Ising model on the square lattice, with J₁, J₃, J₄, J₅, J₆ and J₇

The infinite square lattice consists of the integer points (x, y), with metric R² = x² + y². Each site has a spin σ = ±1, and H = Σ J σᵢσⱼ, counting each pair once, with couplings labelled by symmetry class.

class | R² | example | pairs per site
1 | 1 | (0,0) to (1,0) | 2
3 | 4 | (0,0) to (2,0) | 2
4 | 5 | (0,0) to (2,1) | 4
5 | 8 | (0,0) to (2,2) | 2
6 | 9 | (0,0) to (3,0) | 2
7 | 10 | (0,0) to (3,1) | 4

Bound the ground-state energy per site, E₀, for (J₁, J₃, J₄, J₅, J₆, J₇) = (−3, −1, 1, 1, 1, 1), (−8, −4, 5, 6, 6, 7), (3, 1, −1, 1, −1, 1) and (4, 4, 1, 3, −4, 4).

With spatial averages C = ⟨σᵢσⱼ⟩, the energy per site is E = 2J₁C₁ + 2J₃C₃ + 4J₄C₄ + 2J₅C₅ + 2J₆C₆ + 4J₇C₇. An inequality that holds in every state of a small cluster can be averaged over all the cluster's symmetry images. That makes it a linear constraint on these moments in any configuration, periodic or not. Below, a, b, c, … are the values on a cluster's sites, in order, and brackets give the classes of their pairs. Each step adds a constraint that the last optimum violates, and minimizes E again. The steps were picked from a wider search, with the final certificate known.

For (−3, −1, 1, 1, 1, 1), E = −6C₁ − 2C₃ + 4C₄ + 2C₅ + 2C₆ + 4C₇. Term by term, E ≥ −20 at the moments (C₁, C₃, C₄, C₅, C₆, C₇) = (1, 1, −1, −1, −1, −1).
On the straight row a (0,0), b (1,0), c (3,0) [ab in class 1; bc in 3; ac in 6], ⟨(a−b+c)²⟩ = 3 − 2C₁ − 2C₃ + 2C₆ ≥ 1, as the sum is odd, so L₁ = 1 − C₁ − C₃ + C₆ ≥ 0. It was −2 at the last optimum; now linear programming gives E ≥ −16 at (1, 1, −1, −1, 1, −1).
On the triangle a (0,0), b (3,1), c (1,3) [bc in 5; ab, ac in 7], (a+b+c)² ≥ 1 gives L₂ = 1 + C₅ + 2C₇ ≥ 0. It was −2; now E ≥ −12 at (1, 1, −1, −1, 1, 0).
On (0,0), (3,1), (1,2) [ac, bc in 4; ab in 7], (a+b+c)² ≥ 1 gives L₃ = 1 + 2C₄ + C₇ ≥ 0. It was −1; now E ≥ −10 at (1, 1, −1/2, −1, 1, 0).
On (0,0), (2,0), (0,1) [ac in 1; ab in 3; bc in 4], (b+c−a)² ≥ 1 gives L₄ = 1 − C₁ − C₃ + C₄ ≥ 0. It was −3/2, but (1, −1/2, −1/2, −1, −1/2, 0) still reaches −10.
On (0,0), (1,0), (2,0) [ab, bc in 1; ac in 3], (a−b+c)² ≥ 1 gives L₅ = 1 − 2C₁ + C₃ ≥ 0. It was −3/2; now E ≥ −8 at (1/2, 0, −1/2, −1, −1/2, 0).
On (0,0), (3,0), (1,2) [ac in 4; bc in 5; ab in 6], (a+b+c)² ≥ 1 gives L₆ = 1 + C₄ + C₅ + C₆ ≥ 0. It was −1; now E ≥ −68/9 at (5/9, 1/9, −1/3, −1/3, −1/3, −1/3).
On a (0,0), b (1,0), c (0,1), d (2,1), e (2,2) [ab, ac, de in 1; bc, bd in a further class 2, with R² = 2; cd in 3; ad, be, ce in 4; ae in 5], ⟨(b+c+e−a−d)²⟩ = 5 − 6C₁ − 2C₃ + 6C₄ − 2C₅ ≥ 1, so L₇ = 2 − 3C₁ − C₃ + 3C₄ − C₅ ≥ 0. It was −4/9; now E ≥ −36/5 at (3/5, 1/5, −1/5, −3/5, −1/5, −1/5).
On a (0,−2), b (−1,0), c (0,0), d (2,0), e (1,1) [bc in 1; ce, de in 2; ac, cd in 3; ab, be in 4; ad in 5; bd in 6; ae in 7], ⟨(a+b−c+d+e)²⟩ = 5 − 2C₁ − 4C₃ + 4C₄ + 2C₅ + 2C₆ + 2C₇ ≥ 1, so L₈ = 2 − C₁ − 2C₃ + 2C₄ + C₅ + C₆ + C₇ ≥ 0. It was −2/5; now E ≥ −76/11 at (5/11, −1/11, −3/11, −1/11, −7/11, −5/11).
On a (0,−2), b (−2,0), c (0,0), d (1,0), e (0,1) [cd, ce in 1; de in 2; ac, bc in 3; ad, be in 4; ab in 5; ae, bd in 6], ⟨(a+b−c+d+e)²⟩ = 5 − 4C₁ − 4C₃ + 4C₄ + 2C₅ + 4C₆ + 2C₂ ≥ 1, so 2 − 2C₁ − 2C₃ + 2C₄ + C₅ + 2C₆ + C₂ ≥ 0. On a (1,−1), b (−1,0), c (0,0), d (2,1), e (0,2) [bc in 1; ac in 2; ce in 3; ab, ad, be, cd, de in 4; ae, bd in 7], ⟨(a+b−c+d+e)²⟩ = 5 − 2C₁ − 2C₃ + 6C₄ + 4C₇ − 2C₂ ≥ 1, so 2 − C₁ − C₃ + 3C₄ + 2C₇ − C₂ ≥ 0. Adding these two cancels C₂ and leaves L₉ = 4 − 3C₁ − 3C₃ + 5C₄ + C₅ + 2C₆ + 2C₇ ≥ 0. It was −8/11; now E ≥ −20/3 at (2/3, 1/3, 0, −1/3, 0, −1/3).
The certificate is E + 20/3 = (2/3)L₁ + (4/3)L₂ + (4/3)L₅ + (1/3)L₇ + (2/3)L₈ + (1/3)L₉, in which no term is negative. From above, a search of periodic cells suggests σ = −1 only where y ≡ 0, 1, 2 mod 6 (6-site cell). Per cell 2 of 12, 4 of 12, 12 of 24, 8 of 12, 6 of 12 and 16 of 24 pairs are antiparallel, which matches the optimum, so E₀ = −20/3.
Relative to the ordering energy (a uniformly random configuration’s energy minus this one’s), 20/3, the gap went 200%, 140%, 80%, 50%, 50%, 20%, 13%, 8.0%, 3.6%, 0, and dropping one constraint reopens it to 20% (L₁), 20% (L₂), 20% (L₅) or 3.6% (L₉). Dropping just L₇ or L₈ costs nothing. For general couplings the multipliers are (3J₆ + 4J₇ − J₁ − 2J₃ − 6J₄ − 4J₅)/3 on L₁, (16J₇ − J₁ − 2J₃ − 6J₄ − 4J₅ − 3J₆)/6 on L₂, (2J₃ + 4J₅ − 2J₁ − 4J₇)/3 on L₅, (8J₇ − 5J₁ − 10J₃ − 6J₄ − 8J₅ − 15J₆)/12 on L₇, (16J₅ − 5J₁ − 10J₃ − 6J₄ − 15J₆ − 16J₇)/6 on L₈ and (7J₁ + 14J₃ + 18J₄ − 8J₅ + 21J₆ + 8J₇)/12 on L₉. Varying J₇ alone, the proof holds for 1/2 ≤ J₇ ≤ 5/4. Below 1/2 the structure is beaten by σ = −1 only where y ≡ 0, 1 mod 4 (4-site cell), with moments (1/2, 0, −1/2, −1, 1/2, 0).

For (−8, −4, 5, 6, 6, 7), E = −16C₁ − 8C₃ + 20C₄ + 12C₅ + 12C₆ + 28C₇. With L₁ to L₉, E ≥ −496/15 at (1/3, −1/3, −1/5, 1/5, −1, −3/5).
On a (1,−1), b (2,−1), c (0,0), d (1,0), e (3,0), f (0,1), g (3,1), k (0,2), l (1,2), m (3,2), add these lines, whose means follow the arrows:
  cf − (ad + kl) − 2cd → −3C₁
  em − (ck + de) − 2dl → −3C₃
  2cl + ae + af + bc + bg + dk + gl − dg → 7C₄
  ag + bf + el → 3C₅
  al + ce + fg + km → 4C₆
  bl + bm + cg + ef + fm → 5C₇
  ac + fl − (bd + df) → 0, in class 2
Over 2¹⁰ states the least sum is −7, so L₁₀ = 7 − 3C₁ − 3C₃ + 7C₄ + 3C₅ + 4C₆ + 5C₇ ≥ 0. It was −4/5; now E ≥ −32 at (3/7, −1/7, −1/7, 3/7, −5/7, −5/7).
On a (0,−1), b (1,−1), c (−1,0), d (0,0), e (1,0), f (2,0), g (−1,1), k (2,1), l (−1,2), m (0,2), o (1,2), p (2,2), add:
  gl + kp − (ab + lm + mo + op) − 3(ad + be) − 4(cd + ef) → −16C₁
  lo + mp − 3(ce + df) − 4(dm + eo) → −12C₃
  4(af + bc + cm + fo) + 2(ag + bk) + dl + ep + go + km − (dk + eg) → 22C₄
  2(co + fm) + ak + bg → 6C₅
  5cf + 2(am + bo + lp) + gk → 12C₆
  2(al + ao + bm + bp + ck + fg + gp + kl) → 16C₇
  2(ac + bf) − (ae + bd + dg + ek) → 0, in class 2
Over 2¹² states the least sum is −24, so L₁₁ = 12 − 8C₁ − 6C₃ + 11C₄ + 3C₅ + 6C₆ + 8C₇ ≥ 0. It was −6/7; now E ≥ −3664/117 at (35/117, −47/117, −17/117, 49/117, −1, −83/117).
On (0,0), (3,1), (0,2) [ac in 3; ab, bc in 7], (a+b+c)² ≥ 1 gives L₁₂ = 1 + C₃ + 2C₇ ≥ 0. It was −32/39; now E ≥ −272/9 at (4/9, −1/9, −1/9, −1/9, −2/3, −4/9).
The certificate is E + 272/9 = (8/9)L₁ + (16/3)L₂ + (13/9)L₅ + (10/9)L₁₀ + (10/9)L₁₁ + (13/9)L₁₂. Take σ = −1 only where 3x − 2y ≡ 0, 1, 2, 3, 4, 5, 6, 7, 8 mod 18 (18-site cell). Per cell 10 of 36, 20 of 36, 40 of 72, 20 of 36, 30 of 36 and 52 of 72 pairs are antiparallel, which matches the optimum, so E₀ = −272/9.
Relative to the ordering energy, 272/9, the gap went 9.4%, 5.9%, 3.6%, 0, and dropping one constraint reopens it to 1.1% (L₁), 15% (L₂), 4.3% (L₅), 0.50% (L₁₀), 0.72% (L₁₁) or 3.6% (L₁₂). The simpler choice of σ = −1 only where x − y ≡ 0, 1, 2, 3 mod 8 (8-site cell) has moments (1/2, 0, 0, 0, −1/2, −1/2), so the certificate's nonzero terms are L₁₀ = 1 and L₁₁ = 1, and it lies (10/9)·1 + (10/9)·1 = 20/9 above the lower bound.

For (3, 1, −1, 1, −1, 1), E = 6C₁ + 2C₃ − 4C₄ + 2C₅ − 2C₆ + 4C₇. With L₁ to L₁₂, E ≥ −16 at (−1, −1, 1, −1, 1, 0).
On the sites of L₆, (b+c−a)² ≥ 1 gives L₁₃ = 1 − C₄ + C₅ − C₆ ≥ 0. It was −2; now E ≥ −12 at (−1, −1, 1, −1, −1, 0).
On the sites of L₃, (a+b−c)² ≥ 1 gives L₁₄ = 1 − 2C₄ + C₇ ≥ 0. It was −1; now E ≥ −11 at (−1, −1, 1/2, −1, −1/2, 0).
On the sites of L₅, (a+b+c)² ≥ 1 gives L₁₅ = 1 + 2C₁ + C₃ ≥ 0. It was −2; now E ≥ −44/5 at (−1, 1, 1/5, 1/5, 1, −3/5).
On the sites of L₁, (a+b−c)² ≥ 1 gives L₁₆ = 1 + C₁ − C₃ − C₆ ≥ 0. It was −2; now E ≥ −80/11 at (−5/11, −1/11, 3/11, −1/11, 7/11, −5/11).
On a (0,0), b (1,0), c (2,0), d (3,0), e (0,1), f (3,1), g (0,2), k (2,2), l (3,2), m (0,3), o (1,3), p (2,3), add:
  6(kl + kp) + 2(cd + gm) + df + mo − (ab + ae + fl + op) → 14C₁
  2(ac + ag) + bd + em − 6(ck + gk) → −6C₃
  2(bk + ek) − 2(bf + bg + ce + dk + eo + km) − 4(fp + lo) − 6(cl + gp) → −28C₄
  4(cg + fo) + 2(bl + ep) → 12C₅
  −(ad + am) − 2(bo + ef) − 4(cp + gl) → −14C₆
  4(co + fg) + 3(af + ao + bp + el) + bm + de + dp + lm → 24C₇
  4lp + 2(cf + go) − 4(fk + ko) → 0, in class 2
  do + fm − (al + ap) → 0, in a further class 8, with R² = 13
Over 2¹² states the least sum is −30, so L₁₇ = 15 + 7C₁ − 3C₃ − 14C₄ + 6C₅ − 7C₆ + 12C₇ ≥ 0. It was −24/11; now E ≥ −320/47 at (−17/47, −13/47, 15/47, −13/47, 19/47, −17/47).
On the sites of L₁₁, add:
  2(cd + ef) + ad + be + de − (cg + fk) → 5C₁
  cl + fp + lo + mp − (dm + eo) → 2C₃
  dk + eg − (cm + fo + go + km) − 2(af + ag + bc + bk) → −10C₄
  2(ak + bg) + co + fm → 6C₅
  −(am + bo + cf) − 2gk → −5C₆
  2(ck + fg) + al + ao + bm + bp + gp + kl → 10C₇
  ac + bf + gm + ko − (ae + bd + dg + ek) → 0, in class 2
Over 2¹² states the least sum is −12, so L₁₈ = 12 + 5C₁ + 2C₃ − 10C₄ + 6C₅ − 5C₆ + 10C₇ ≥ 0. It was −40/47; now E ≥ −20/3 at (−4/9, −1/9, 5/18, −1/9, 1/3, −4/9).
The certificate is E + 20/3 = (1/6)L₁₂ + 2L₁₅ + (1/6)L₁₇ + (1/6)L₁₈. Take σ = −1 only where x − y ≡ 0 mod 3 (3-site cell). Per cell 4 of 6, 4 of 6, 4 of 12, 2 of 6, 0 of 6 and 8 of 12 pairs are antiparallel, and the moments are (−1/3, −1/3, 1/3, 1/3, 1, −1/3), so E₀ = −20/3.
Relative to the ordering energy, 20/3, the gap went 140%, 80%, 65%, 32%, 9.1%, 2.1%, 0, and dropping one constraint reopens it to 2.9% (L₁₂), 55% (L₁₅), 2.9% (L₁₇) or 2.1% (L₁₈). The simpler choice of σ = −1 only where y ≡ 0 mod 2 (2-site cell) has moments (0, 1, 0, 1, 0, −1), so the certificate's nonzero terms are L₁₅ = 2, L₁₇ = 6 and L₁₈ = 10, and it lies 2·2 + (1/6)·6 + (1/6)·10 = 20/3 above the lower bound.

For (4, 4, 1, 3, −4, 4), E = 8C₁ + 8C₃ + 4C₄ + 6C₅ − 8C₆ + 16C₇. With L₁ to L₁₈, E ≥ −22 at (−1/3, −1/3, −1/3, −1/3, 1, −1/3).
On a (0,0), b (2,0), c (0,1), d (2,1), e (1,3) [ac, bd in 1; ab, cd in 3; ad, bc, ce, de in 4; ae, be in 7], ⟨(a+b+c+d+e)²⟩ = 5 + 4C₁ + 4C₃ + 8C₄ + 4C₇ ≥ 1, so L₁₉ = 1 + C₁ + C₃ + 2C₄ + C₇ ≥ 0. It was −2/3; now E ≥ −94/5 at (−2/5, −1/5, 0, −1/5, 4/5, −2/5).
On a (0,0), b (1,0), c (2,0), d (−1,1), e (0,1), f (1,1), g (2,1), k (3,1), l (0,2), m (1,2), o (2,2), add:
  ab + bc + bf + de + fm + gk + lm + mo → 8C₁
  ac + al + bm + co + df + fk + lo − eg → 6C₃
  2(bd + bk + dm + km) + ag + am + bl + bo + ce + cm + eo + gl → 16C₄
  ao + cl → 2C₅
  −4(dg + ek) → −8C₆
  ak + cd + do + kl → 4C₇
  af + cf + fl + fo − (be + bg + em + gm) → 0, in class 2
Over 2¹¹ states the least sum is −12, so L₂₀ = 6 + 4C₁ + 3C₃ + 8C₄ + C₅ − 4C₆ + 2C₇ ≥ 0. It was −2/5; now E ≥ −166/9 at (−11/27, −5/27, 1/27, −5/27, 7/9, −11/27).
On a (0,−2), b (1,−2), c (0,−1), d (1,−1), e (−2,0), f (−1,0), g (0,0), k (1,0), l (2,0), m (3,0), o (0,1), p (1,1), r (0,2), s (1,2), add:
  2(ac + bd + ef + lm + or + ps) + ab + rs − (cd + op) → 12C₁
  ag + bk + eg + gr + km + ks − (co + dp) → 4C₃
  2(cp + do) → 4C₄
  2(ae + al + bf + bm + er + fs + lr + ms) → 16C₅
  −(ek + gm) − 2fl − 3(ao + bp + cr + ds) → −16C₆
  2(cm + de + ep + mo) + ap + bo + cs + dr → 12C₇
Over 2¹⁴ states the least sum is −24, so L₂₁ = 6 + 3C₁ + C₃ + C₄ + 4C₅ − 4C₆ + 3C₇ ≥ 0. It was −4/9; now E ≥ −482/27 at (−29/81, −23/81, 7/81, 1/81, 25/27, −29/81).
The certificate is E + 482/27 = (152/27)L₁₂ + (8/27)L₁₃ + (22/27)L₁₅ + (8/9)L₁₆ + (10/27)L₂₀ + (4/3)L₂₁. Take σ = +1 only at (0,0), (2,0), (1,1), (2,2), with periods (3,0), (0,3) (9-site 3×3 cell). Per cell 12 of 18, 12 of 18, 16 of 36, 8 of 18, 0 of 18 and 24 of 36 pairs are antiparallel, and the moments are (−1/3, −1/3, 1/9, 1/9, 1, −1/3), so −482/27 ≤ E₀ ≤ −158/9. The gap, (4/3)·(2/9) = 8/27, comes from L₂₁ = 2/9. The search did not close it.
Relative to the ordering energy, 158/9, the gap went 25%, 7.1%, 5.1%, 1.7%, and dropping one constraint widens it to 20% (L₁₂), 1.8% (L₁₃), 3.8% (L₁₅), 2.8% (L₁₆), 3.5% (L₂₀) or 5.1% (L₂₁). The simpler choice of σ = −1 only where x − y ≡ 0, 1, 3, 6 mod 8 (8-site cell) has moments (−1/2, 0, 0, 0, 1/2, −1/2), so the certificate's nonzero terms are L₁₃ = 1/2, L₂₀ = 1 and L₂₁ = 1, and it lies (8/27)·(1/2) + (10/27)·1 + (4/3)·1 = 50/27 above the lower bound.

The searches whose results were kept took 4 s.